Raising a 2-RDM bound without knowing the answer: 7 electrons in 6 orbitals of the radical C=C([SiH2])Cl

The radical C₂H₄ClSi (SMILES C=C([SiH2])Cl, with its heavy atoms numbered from the left). Bond lengths in Å: C1–C2 1.34. We keep 7 electrons in 6 delocalized ROHF/6-31G orbitals of the doublet, named by their main parts, and freeze the other 40. Filled in the mean field: 1 = σ(C1–C2), 2 = p(Cl) + π(C1–C2), 3 = p(Cl) − π(C1–C2). Half filled: 4 = p(Si). Empty: 5 = π*(C1–C2), 6 = σ*(C1–C2).

H = Σ h_pq E_pq + ½ Σ (pq|rs)(E_pq E_rs − δ_qr E_ps), where E_pq = a_p†a_q + b_p†b_q, and a and b annihilate up and down electrons. Our bounds are for this finite model, defined by these rounded integrals, with h_pq = h_qp, (pq|rs) = (qp|rs) = (rs|pq) and all others zero. Repulsion integrals under 10 were replaced by their mean field. All energies are in millihartree.
h11 = −3331, h22 = −2307, h33 = −2268, h44 = −1501, h55 = −2209, h66 = −2026, h14 = −1, h16 = 88, h23 = 222, h24 = 69, h25 = 166, h34 = −84, h35 = −86, h45 = 170
(11|11) = 755, (11|22) = 334, (11|33) = 409, (11|44) = 222, (11|55) = 508, (11|66) = 680, (22|22) = 388, (22|33) = 342, (22|44) = 189, (22|55) = 315, (22|66) = 327, (33|33) = 351, (33|44) = 199, (33|55) = 372, (33|66) = 398, (44|44) = 358, (44|55) = 225, (44|66) = 221, (55|55) = 481, (55|66) = 515, (66|66) = 666
(12|12) = 22, (13|13) = 41, (15|15) = 25, (16|16) = 145, (23|23) = 115, (25|25) = 50, (34|34) = 15, (35|35) = 92, (36|36) = 18, (45|45) = 22, (56|56) = 41
(11|16) = −10, (11|23) = −129, (11|24) = −29, (11|25) = −40, (11|34) = 48, (11|45) = −49, (22|16) = −33, (22|23) = 52, (22|24) = −12, (22|25) = −19, (22|35) = 52, (22|45) = −15, (33|23) = −16, (33|24) = −18, (33|25) = −11, (33|34) = 24, (33|45) = −32, (44|16) = −13, (44|23) = −30, (44|24) = 19, (44|25) = −17, (44|34) = −25, (44|45) = 33, (55|23) = −103, (55|24) = −21, (55|25) = −37, (55|34) = 37, (55|45) = −44, (66|23) = −122, (66|24) = −27, (66|25) = −37, (66|34) = 46, (66|35) = −10, (66|45) = −51
(12|13) = −29, (12|56) = 27, (13|14) = 11, (13|56) = −37, (14|56) = −10, (15|26) = 15, (15|36) = −21, (16|25) = 60, (16|34) = 18, (16|35) = −86, (16|45) = −24, (23|25) = 26, (23|34) = −16, (23|35) = 23, (23|45) = 14, (24|35) = 10, (24|45) = 10, (25|35) = −56, (25|45) = −12, (26|36) = −12, (34|35) = −21, (34|45) = −16, (35|45) = 25

We want a good lower bound on the energy E of the lowest doublet, and will compare with a trial state only at the end. The variational 2-RDM (two-electron reduced density matrix) lower bound, or bootstrap, is a semidefinite program. Its unknowns are the one- and two-body moments (expectation values), and it minimizes ⟨H⟩ under conditions that the true state meets. The moments that it finds, the minimizer, need not be those of any state. They can be taken real, and averaged over spin rotations. For an open shell, averaging over rotations makes the program smaller but the bound weaker. We start with the sum rules ⟨N⟩ = 7, ⟨E_pq N⟩ = 7⟨E_pq⟩ and ⟨S²⟩ = ¾, and with ⟨O†O⟩ ≥ 0 for every O that removes two electrons (the P condition), adds two (Q) or moves one (G). At each step we try further conditions, going on to larger ones, up to a limit, if none gains much. We shortlist them by their results, and from that list keep the cheapest that gains at least two thirds as much as the best.

For orbital 1, say, α1 = a1†a1, β1 = b1†b1, α1′ = 1 − α1, n1 = E11, m1 = 2 − n1, q1 = n1 − 1, S1 is its spin, and z1, s1 and d1 project on zero, single and double occupation. Numbers are computed in floating point unless they are called proved. Proved bounds are rounded outwards. Unproved energies and gains can be off by 1 in their last digit, as we round them so that they add up. Working uses the printed numbers, an expectation value given without working uses the unrounded moments, and a 0 may be a small number rounded.

Step 1. P, Q and G give −10687.966. We show a few of the moments, rounded, in units of 10⁻⁴.
moment | meaning | minimizer
n5 | electrons in π*(C1–C2) | 925
m3 | holes in orbital 3 | 689
m2 | holes in orbital 2 | 246
m3n5 | holes in orbital 3 times electrons in π*(C1–C2) | 1221
m2n5 | holes in orbital 2 times electrons in π*(C1–C2) | 448
m1n6 | holes in σ(C1–C2) times electrons in σ*(C1–C2) | 245
S2·S3 | spin correlation of orbital 2 and orbital 3 | −101
S4·S5 | spin correlation of p(Si) and π*(C1–C2) | −64
S3·S4 | spin correlation of orbital 3 and p(Si) | −56
E53² | a pair from orbital 3 to π*(C1–C2) | −2625
E52E53 | electrons from orbital 2 to π*(C1–C2) and from orbital 3 to π*(C1–C2) | 1444
E61E53 | electrons from σ(C1–C2) to σ*(C1–C2) and from orbital 3 to π*(C1–C2) | 1329

Erdahl's T1 condition is ⟨O†O + OO†⟩ ≥ 0 for any sum O of products of three annihilators. The three-body terms cancel. T2 is like T1, but for products of a creator followed by two annihilators. The negative eigenvalues of the whole T1 matrix, over spin orbitals, add up to −916 in those units, with most weight on products of the orbitals 345 (20%), 146 (10%), 245 (8%) and 145 (8%). Those of T2 add up to −4414, led by 5†45 (7%), 3†35 (5%), 3†34 (5%) and 5†35 (5%).

To find the numbered tests, we scan thousands of simple inequalities at the minimizer, and pick a few that it breaks, favouring short ones with a large estimated gain.

(1) The spin of σ*(C1–C2) can't pair fully with σ(C1–C2) and π*(C1–C2) at once. They have spin j ≤ 1, and its product with a spin ½ is at least −(j + 1)/2. So S6·(S1 + S5) ≥ −s6.
⟨s6 + S1·S6 + S5·S6⟩ = 65 + (−44) + (−56) = −35, which is impossible.

(2) An odd number of electrons in σ(C1–C2), p(Si) and σ*(C1–C2) leaves a net spin. With Y = m1 − q4 − n6 and T = S1 − S4 + S6, Y + 2Tz is odd, so its square is at least 1, and averaging over rotations gives 3Y² + 4T² ≥ 3.
⟨Y²⟩ = ⟨1 + m1 + n6 + 2 z1 − s4 + 2 d6 − 2 m1q4 − 2 m1n6 + 2 q4n6⟩ = 10000 + 157 + 157 + 2(42) − 9951 + 2(46) − 2(8) − 2(245) + 2(8) = 49
⟨T²⟩ = ⟨¾ s1 + ¾ s4 + ¾ s6 − 2 S1·S4 + 2 S1·S6 − 2 S4·S6⟩ = ¾(74) + ¾(9951) + ¾(65) − 2(33) + 2(−44) − 2(33) = 7347.5
⟨3Y² + 4T² − 3⟩ = 3(49) + 4(7347.5) − 30000 = −463, which is impossible.

T2′ extends T2 by letting each of its two squares add its own single annihilators, on any of the same orbitals, to O. Braces limit O to some orbitals. Three sets in braces give the orbitals for each of O's three factors. Doublet or quartet limits O to that spin. We can ask that a few orbitals have a positive reduced density matrix, with only the electron numbers and spins that the other orbitals can complete. Its higher moments are new unknowns, shared with any other condition on those orbitals.
A condition's cost is its number of Lagrange multipliers: one for an equation or inequality, and r(r + 1)/2 for each spin block with r rows, which makes 2034 for P, Q and G. Its least eigenvalue is that of its matrix at the current minimizer, in the moments' units, with a row for each distinct product of operators. Its gain is the rise in the bound when we add it and solve again. A density matrix has a row for each allowed state. Higher moments are chosen to make the least eigenvalue as large as possible, even where kept conditions share them.
To search for good orbitals for a type of condition, we estimate the gains of many choices, solve with up to three of the most promising, and list the best. Other candidates may just take the orbitals of a numbered test. In all we solve with 15 conditions, and list 9.
condition | cost | least eigenvalue | gain
quartet T2 on {1,5,6} | 45 | −17 | 0.585
T1 on {1}{6}{2,3,4,5} | 46 | −43 | 0.921
T2′ on {4}†{1}{1,6} | 46 | −42 | 0.182
T2 on {2,3,4,5}†{1}{6} | 46 | −43 | 0.565
quartet T1 on {1,2,3,5,6} | 55 | −7.8 | 0.214
(2) for every choice of orbitals | 60 | – | 0.158
(1) for every choice of orbitals | 60 | – | 0.437
density matrix of {1,5,6} | 104 | −1.5 | 1.292
density matrix of {1,4,6} | 104 | −4.1 | 0.215
We keep T1 on {1}{6}{2,3,4,5}, and the bound rises to −10687.045.

Step 2. From here on we mostly pick moments that have changed a lot, or that a test below depends on.
moment | meaning | last minimizer | minimizer
S1·S4 | spin correlation of σ(C1–C2) and p(Si) | 33 | 3
S1·S5 | spin correlation of σ(C1–C2) and π*(C1–C2) | 29 | 20
S4·S5 | spin correlation of p(Si) and π*(C1–C2) | −64 | −23
E65² | a pair from π*(C1–C2) to σ*(C1–C2) | 91 | 110
E53E54 | electrons from orbital 3 to π*(C1–C2) and from p(Si) to π*(C1–C2) | −261 | −335

The negative eigenvalues of T1 add up to −734, led by 345 (25%), 245 (9%), 145 (7%) and 355 (6%). Those of T2 add up to −3794, led by 5†45 (7%), 3†35 (6%), 3†34 (5%) and 4†35 (5%).

(3) This tests the amplitude for moving two electrons from orbital 3 and π*(C1–C2) to σ(C1–C2) and σ*(C1–C2) with the T2 operators u = b5†a1a6, v = b6†a2a6 and w = b6†a3a6, writing (u,v) for ⟨u†v + vu†⟩.
(u,u) = ⟨α1β5′α6 + α1′β5α6′⟩ = ⟨½ n6 + ¼ m1n5 − ¼ m1n6 − ¼ n5n6 + ⅓ S1·S5 + ⅓ S1·S6 + ⅓ S5·S6⟩ = ½(158) + ¼(144) − ¼(236) − ¼(144) + ⅓(20) + ⅓(−48) + ⅓(−35) = −1, which is already impossible
(v,v) = ⟨α2α6β6′ + α2′α6′β6⟩ = ⟨½ n6 − d6 + ⅔ S2·S6⟩ = ½(158) − 41 + ⅔(6) = 42
(w,w) = ⟨α3α6β6′ + α3′α6′β6⟩ = ⟨½ n6 − d6 + ⅔ S3·S6⟩ = ½(158) − 41 + ⅔(14) ≈ 47
(u,v) = ⟨−a1†b6†b5a2⟩ = ⟨−⅓ E12E65 − ⅙ E62E15⟩ = −⅓(−32) − ⅙(−13) ≈ 12.8
(u,w) = ⟨−a1†b6†b5a3⟩ = ⟨−⅓ E13E65 − ⅙ E63E15⟩ = −⅓(61) − ⅙(9) ≈ −21.8
(v,w) = ⟨a3†a2α6 − a3†a2β6⟩ = ⟨−⅙ E32n6 − ⅓ E62E36⟩ = −⅙(58) − ⅓(−11) = −6
For O = 4u − v + w, (O,O) = 16(−1) + 42 + 47 − 8(12.8) + 8(−21.8) − 2(−6) ≈ −192, which is impossible.

(4) This tests the amplitude for moving a pair from π*(C1–C2) to σ*(C1–C2) with the T2 operators u = E51a6, v = E61a5 and w = E65a1.
(u,u) = ⟨n6 + ½ m1n5 − ½ m1n6 − ½ n5n6 − 2 S1·S5⟩ = 158 + ½(144) − ½(236) − ½(144) − 2(20) = 0
(v,v) = ⟨n5 − ½ m1n5 + ½ m1n6 − ½ n5n6 − 2 S1·S6⟩ = 869 − ½(144) + ½(236) − ½(144) − 2(−48) = 939
(w,w) = ⟨n5 − ½ m1n5 + ½ m1n6 − ½ n5n6 − 2 S5·S6⟩ = 869 − ½(144) + ½(236) − ½(144) − 2(−35) = 913
(u,v) = ⟨−½ E65²⟩ = −½(110) = −55
(u,w) = ⟨−½ E65²⟩ = −½(110) = −55
(v,w) = ⟨−½ n5 + ¼ m1n5 − ¼ m1n6 + ¼ n5n6 − S1·S5 + S1·S6 + S5·S6⟩ = −½(869) + ¼(144) − ¼(236) + ¼(144) − 20 + (−48) + (−35) = −524.5
For O = 10u + v + w, (O,O) = 100(0) + 939 + 913 + 20(−55) + 20(−55) + 2(−524.5) = −1397, which is impossible.

We solve with 16 conditions, and list 9.
condition | cost | least eigenvalue | gain
(4) alone | 1 | – | 0.179
(3) with any coefficients | 6 | −11 | 0.604
T1 on {4,5}{4,5}{2,3,4} | 58 | −79 | 0.884
T2′ on {3,5}†{4}{4,5} | 81 | −40 | 0.129
density matrix of {1,5,6} | 104 | −0.92 | 0.717
(4) for every choice of orbitals | 120 | – | 0.179
quartet T1 | 210 | −5.4 | 0.136
T2 on {2,3,5}†{3,4}{4,5} | 276 | −109 | 0.619
quartet T2 on {2,3,4,5} | 300 | −74 | 0.614
We keep (3) with any coefficients, and the bound rises to −10686.441.

Step 3.
moment | meaning | last minimizer | minimizer
d5 | π*(C1–C2) doubly occupied | 357 | 391
m1 | holes in σ(C1–C2) | 160 | 152
S3·S4 | spin correlation of orbital 3 and p(Si) | −23 | −15
E53² | a pair from orbital 3 to π*(C1–C2) | −2629 | −2697
E63E15 | electrons from orbital 3 to σ*(C1–C2) and from π*(C1–C2) to σ(C1–C2) | 9 | −14

The negative eigenvalues of T1 add up to −761, led by 345 (28%), 245 (10%), 145 (8%) and 135 (7%). Those of T2 add up to −4020, led by 5†45 (10%), 5†35 (7%), 4†35 (6%) and 3†35 (6%).

(5) This tests the amplitude for moving two electrons from orbital 3 and π*(C1–C2) to σ(C1–C2) and σ*(C1–C2) with the T2′ operators u = n6a5, v = m1a5, w = E31a6 and x = E36a1.
(u,u) = ⟨n6 + 2 d6⟩ = 231
(v,v) = ⟨m1 + 2 z1⟩ = 226
(w,w) = ⟨m1 − ½ m1m3 − ½ m1n6 + ½ m3n6 − 2 S1·S3⟩ = 82
(x,x) = ⟨m1 − ½ m1m3 − ½ m1n6 + ½ m3n6 − 2 S3·S6⟩ = 10
(u,v) = ⟨m1n6⟩ = 226
(u,w) = ⟨−½ E13E65⟩ = −18
(u,x) = ⟨−½ E63E15⟩ = 7
(v,w) = ⟨½ E13E65⟩ = 18
(v,x) = ⟨½ E63E15⟩ = −7
(w,x) = ⟨−½ m1 + ¼ m1m3 + ¼ m1n6 − ¼ m3n6 + S1·S3 − S1·S6 + S3·S6⟩ = 17
For O = 2u − 2v + w − x, (O,O) = 4(231) + 4(226) + 82 + 10 − 8(226) + 4(−18) − 4(7) − 4(18) + 4(−7) − 2(17) = −122, which is impossible.

(6) This tests the amplitude for moving an electron from orbital 3 to π*(C1–C2) with the T2 operators u = b5†a3a5, v = b5†a2a5, w = b6†a3a6 and x = b4†a4a5.
(u,u) = ⟨α3α5β5′ + α3′α5′β5⟩ = ⟨½ n5 − d5 + ⅔ S3·S5⟩ = 48
(v,v) = ⟨α2α5β5′ + α2′α5′β5⟩ = ⟨½ n5 − d5 + ⅔ S2·S5⟩ = 45
(w,w) = ⟨α3α6β6′ + α3′α6′β6⟩ = ⟨½ n6 − d6 + ⅔ S3·S6⟩ = 48
(x,x) = ⟨α4β4′α5 + α4′β4α5′⟩ = ⟨½ s4 + ⅔ S4·S5⟩ = 4968
(u,v) = ⟨a3†a2α5 − a3†a2β5⟩ = ⟨−⅙ E32n5 − ⅓ E52E35⟩ = −3
(u,w) = ⟨−a5†b6†b5a6⟩ = ⟨⅔ S5·S6⟩ = −21
(u,x) = ⟨−a4†b5†b4a3⟩ = ⟨−⅙ E53 − ⅙ E53q4 − ⅓ E43E54⟩ = −560
(v,w) = 0
(v,x) = ⟨−a4†b5†b4a2⟩ = ⟨−⅙ E52 − ⅙ E52q4 − ⅓ E42E54⟩ = 353
(w,x) = 0
For O = 7u − 4v + 2w + x, (O,O) = 49(48) + 16(45) + 4(48) + 4968 − 56(−3) + 28(−21) + 14(−560) − 16(0) − 8(353) + 4(0) = −2852, which is impossible.

We solve with 15 conditions, and list 10.
condition | cost | least eigenvalue | gain
(6) alone | 1 | – | 0.114
(5) alone | 1 | – | 0.041
(6) with any coefficients | 10 | −40 | 0.119
(5) with any coefficients | 10 | −15 | 0.044
quartet T2 on {3,4,5} | 45 | −34 | 0.103
quartet T1 on {1,2,3,5,6} | 55 | −0.38 | 0.005
T1 on {4,5}{4,5}{2,3,4} | 58 | −94 | 0.993
T1 on {4,5}{2,3,4}{2,3,5} | 181 | −142 | 1.234
T2′ on {2,3,5}†{3,4}{3,4,5} | 573 | −163 | 0.954
T2 on {2,3,4,5}†{3,4}{3,4,5} | 606 | −161 | 0.925
We keep T1 on {4,5}{4,5}{2,3,4}, and the bound rises to −10685.448.

Step 4.
moment | meaning | last minimizer | minimizer
m1m3 | holes in σ(C1–C2) times holes in orbital 3 | 97 | 109
S3·S4 | spin correlation of orbital 3 and p(Si) | −15 | −41
S4·S5 | spin correlation of p(Si) and π*(C1–C2) | −19 | −58
E13E65 | electrons from orbital 3 to σ(C1–C2) and from π*(C1–C2) to σ*(C1–C2) | 37 | 45
E43E53 | electrons from orbital 3 to p(Si) and from orbital 3 to π*(C1–C2) | 154 | 371

The negative eigenvalues of T1 add up to −368, led by 345 (17%), 146 (8%), 245 (7%) and 356 (6%). Those of T2 add up to −1767, led by 5†45 (6%), 5†35 (5%), 3†15 (5%) and 5†36 (4%).

(7) This tests the amplitude for moving an electron from orbital 2 to orbital 3 with the T2 operators u = E36a1, v = E26a1 and w = E65a6.
(u,u) = ⟨m1 − ½ m1m3 − ½ m1n6 + ½ m3n6 − 2 S3·S6⟩ = 151 − ½(109) − ½(226) + ½(106) − 2(17) = 2.5
(v,v) = ⟨m1 − ½ m1m2 − ½ m1n6 + ½ m2n6 − 2 S2·S6⟩ = 151 − ½(44) − ½(226) + ½(47) − 2(8) = 23.5
(w,w) = ⟨n6 − d6 − 2 S5·S6⟩ = 158 − 38 − 2(−32) = 184
(u,v) = ⟨½ E32m1 + E62E36⟩ = ½(50) + (−2) = 23
(u,w) = ⟨−½ E13E65⟩ = −½(45) = −22.5
(v,w) = ⟨−½ E12E65⟩ = −½(−26) = 13
For O = 6u − 4v + w, (O,O) = 36(2.5) + 16(23.5) + 184 − 48(23) + 12(−22.5) − 8(13) = −828, which is impossible.

(8) This tests the amplitude for moving two electrons from orbital 3 and π*(C1–C2) to σ(C1–C2) and σ*(C1–C2) with the T2′ operators u = a3†a1a6, v = α1′a5 and w = α6a5.
(u,u) = ⟨α1α3′α6 + α1′α3α6′⟩ = ⟨½ m1 − ¼ m1m3 − ¼ m1n6 + ¼ m3n6 − ⅓ S1·S3 + ⅓ S1·S6 − ⅓ S3·S6⟩ = ½(151) − ¼(109) − ¼(226) + ¼(106) − ⅓(−23) + ⅓(−42) − ⅓(17) = 6.25
(v,v) = ⟨α1′α5 + α1′α5′⟩ = ⟨½ m1⟩ = ½(151) = 75.5
(w,w) = ⟨α5α6 + α5′α6⟩ = ⟨½ n6⟩ = ½(158) = 79
(u,v) = ⟨a1†a6†a5a3⟩ = ⟨⅙ E13E65 − ⅙ E63E15⟩ = ⅙(45) − ⅙(−17) ≈ 10.3
(u,w) = ⟨−a1†a6†a5a3⟩ = ⟨−⅙ E13E65 + ⅙ E63E15⟩ = −⅙(45) + ⅙(−17) ≈ −10.3
(v,w) = ⟨α1′α6⟩ = ⟨¼ m1n6 − ⅓ S1·S6⟩ = ¼(226) − ⅓(−42) = 70.5
For O = u − v + w, (O,O) = 6.25 + 75.5 + 79 − 2(10.3) + 2(−10.3) − 2(70.5) = −21.45, which is impossible.

We solve with 31 conditions, and list 12. From a long list like this one we also drop some at random, but never the best of all.
condition | cost | least eigenvalue | gain
(8) alone | 1 | – | 0.042
(7) with any coefficients | 6 | −15 | 0.071
T2 on {2,3,6}†{6}{1,5} | 99 | −8.5 | 0.090
T2 on {2,3,4,5}†{1,6}{1,6} | 146 | −15 | 0.194
T2′ on {1,3,6}†{1,5}{5,6} | 480 | −11 | 0.084
T2′ on {1,5,6} | 606 | −2.1 | 0.072
T2′ on {2,3,4,5,6}†{1}{1,3,6} | 758 | −17 | 0.183
T1 on {1,2,3,5,6} | 875 | −11 | 0.481
T2′ on {1,2,3,4,6}†{5,6}{4,5,6} | 1498 | −26 | 0.530
density matrices of {1,2,3,6} and {2,3,4,5} | 1692 | −0.95 | 0.836
T2′ on {2,3,4,5,6}†{1,5,6}{1,5,6} | 1773 | −18 | 0.580
all of T1 | 2695 | −38 | 1.470
We keep all of T1, and the bound rises to −10683.978.

Step 5.
moment | meaning | last minimizer | minimizer
S3·S4 | spin correlation of orbital 3 and p(Si) | −41 | −28
S3·S5 | spin correlation of orbital 3 and π*(C1–C2) | −3 | −15
S4·S5 | spin correlation of p(Si) and π*(C1–C2) | −58 | −42
E52E53 | electrons from orbital 2 to π*(C1–C2) and from orbital 3 to π*(C1–C2) | 1414 | 1427
E53E54 | electrons from orbital 3 to π*(C1–C2) and from p(Si) to π*(C1–C2) | −287 | −352

The whole T1 matrix has hardly any negative part. The negative eigenvalues of T2 add up to −134, led by 5†35 (7%), 6†16 (6%), 3†35 (6%) and 3†15 (4%).

We solve with 10 conditions, and list 7.
condition | cost | least eigenvalue | gain
quartet T1 | 210 | 0 | 0.000
density matrix of {2,3,4,5} | 846 | −0.11 | 0.125
density matrices of {1,2,3,6} and {2,3,4,5} | 1692 | −0.11 | 0.138
T2 on {2,3,4,5}†{2,3,4}{2,4,5} | 1896 | −1.5 | 0.020
quartet T2 | 4095 | −2.6 | 0.075
T2′ on {1,2,3,5,6}†{1,2,3}{3,5,6} | 5380 | −0.21 | 0.003
T2 on {1,2,3,4,5,6}†{1,3,4,5,6}{1,3,4,5,6} | 13155 | −2.4 | 0.047
We keep the density matrix of {2,3,4,5}, and the bound rises to −10683.853.

We stop here, as the conditions' gains have become small next to their total so far.

How much is still missing? The bound has risen by 4.113, while the sum of T2's negative eigenvalues, in units of 10⁻⁴, has gone from −4414 to −72. But that sum can't see what T2 itself misses, so a small one doesn't mean a small gap. To know, we need an upper bound.
A configuration lists the number of electrons in each orbital. The upper bound comes from a trial state, here the lowest doublet eigenvector, at −10683.160. Its main configurations, with their weights rounded down, are 222100 94.5%, 220120 1.6%, 211120 1.0%, 221110 0.66%, 121111 0.50%, 022102 0.26%. So the gap was 4.806 and is now 0.693, with 86% of it closed.

These five additions cost 3651. Leaving out each addition in turn would lose 0.000, 0.001, 0.000, 1.129 and 0.125. So T1 on {4,5}{4,5}{2,3,4}, for one, could now be dropped. For comparison, P, Q and G would leave 0.822 with all of T1 at a cost of 2695, or 0.124 with all of T2′ at a cost of 30201.

For the member of the multiplet with Sz = S, which S₊ annihilates, instead of the average over rotations, P, Q and G alone would cost 5772 and leave an energy gap of 1.876.

For the conditions that we kept, the Lagrange multipliers write H as a constant plus terms with nonnegative expectation values (a sum-of-squares certificate, too long to print). Rounding them and the trial state, checking in exact arithmetic and rounding the result outwards proves −10683.854 ≤ E ≤ −10683.159.
Evaluating the certificate in the trial state shows where the remaining gap is, rounded so as to add up: 0.004 in P, 0.041 in Q, 0.340 in G, 0.002 in (3) with any coefficients, 0.246 in all of T1 and 0.060 in the density matrix of {2,3,4,5}. The other conditions have under 0.001 each.